Extinction rate of a population with infection, drift and erosion

Each site of an infinite chain is empty (0) or holds a particle (1). Strings of adjacent sites change as follows:
1 → 0 at rate 1
10 → 11 and 01 → 11 at rate 0.25 each
01 → 10 at rate 1.5
10 → 00 and 01 → 00 at rate 1.5 each
Bound the gap α above the empty state: the supremum of the rates at which the mean particle number decays exponentially from every finite start.

Bounds are rounded outwards (lower ones down, upper ones up). Percentages come from the printed bounds.

Let [w] count the occurrences of a pattern w, with * for any site, and let a prime denote the expected rate of change. Empty sites can be eliminated, as in [10] = [1] − [11]. Then
[1]′ = −3.5[1] + 2.5[11]
[11]′ = 0.5[1] − 7[11] + 2[1*1] + 2.5[111]
[1*1]′ = 2[11] − 11[1*1] + 2.5[111] + 2[1**1] − 0.25[1*11] + 2.75[11*1]
[111]′ = 0.5[11] + 0.5[1*1] − 8.5[111] + 0.25[1*11] + 1.75[11*1] + 2.5[1111]

Lower bounds. These equations need not close. It is enough to find a combination F, at least a multiple of the particle number, with F′ ≤ −γF in every finite configuration; then α ≥ γ.
- F = [1] has F′ = −3.5[1] + 2.5[11]. On the configurations 1, 11, 101, 111, 1001, 1011, 1101, 1111, −F′/F is 3.50, 2.25, 3.50, 1.83, 3.50, 2.67, 2.67, 1.63. In general −F′ − F = 2.5[01] ≥ 0, so α ≥ 1.
- F = 5[1] + 4[11] has F′ = −15.5[1] − 15.5[11] + 8[1*1] + 10[111]. On the configurations 1, 11, 101, 111, 1001, 1011, 1101, 1111, −F′/F is 3.10, 3.32, 2.30, 2.59, 3.10, 2.84, 2.84, 2.27. In general −F′ − 1.44F = 0.04[1] + 0.26[01] + 8[001] + 18[011] ≥ 0, so α ≥ 1.44.
- F = 3[1] + 4[11] + [1*1] + 3[111] = 3[1] + 4[11] + [101] + 4[111] has F′ = −8.5[1] − 17[11] − 1.5[1*1] − 13[111] + 2[1**1] + 0.5[1*11] + 8[11*1] + 7.5[1111]. On the configurations 1, 11, 101, 111, 1001, 1011, 1101, 1111, −F′/F is 2.83, 3.40, 2.64, 3.52, 2.50, 2.96, 2.43, 3.00. In general −F′ − 2F = 0.5[01] + 0.5[011] + 2[0001] + 2.5[0011] + 1.5[0101] + 18[0111] + 8.5[1100] ≥ 0, so α ≥ 2.

Upper bounds. Ending the process once its particles span more than 3 sites only speeds the decay. The shapes 1, 11, 101, 111 then have the generator G = [[−4.5,0.5,0,0], [5,−7,1.5,0.5], [8,1.5,−12,0.5], [0,5,1,−8]]. The vector f = (15, 35, 22, 42) has −Gf = (50, 116, 70.5, 139) ≤ 3.34f, so α ≤ 3.34. Widths 2, 4, 6, 9, 12 with f optimized give 3.74, 3.164, 3.081, 3.0698, 3.0694 (the last in 4 s).

An F with F′ ≥ −γF likewise gives α ≤ γ. Linear programs over the patterns up to each length, verified in integers, give:
length | α ≥ | α ≤ | seconds
1 | 1.00 | 3.50 | 0.2
2 | 1.45 | 3.18 | 0.2
3 | 2.04 | 3.088 | 0.2
4 | 2.59 | 3.0721 | 0.2
5 | 2.92 | 3.0697 | 0.3
6 | 3.033 | 3.0694 | 0.6
8 | 3.0661 | 3.0694 | 8

So 3.0661 ≤ α ≤ 3.0694, a width of 0.11% of the upper bound. Counts of single sites reach 33% of the upper bound.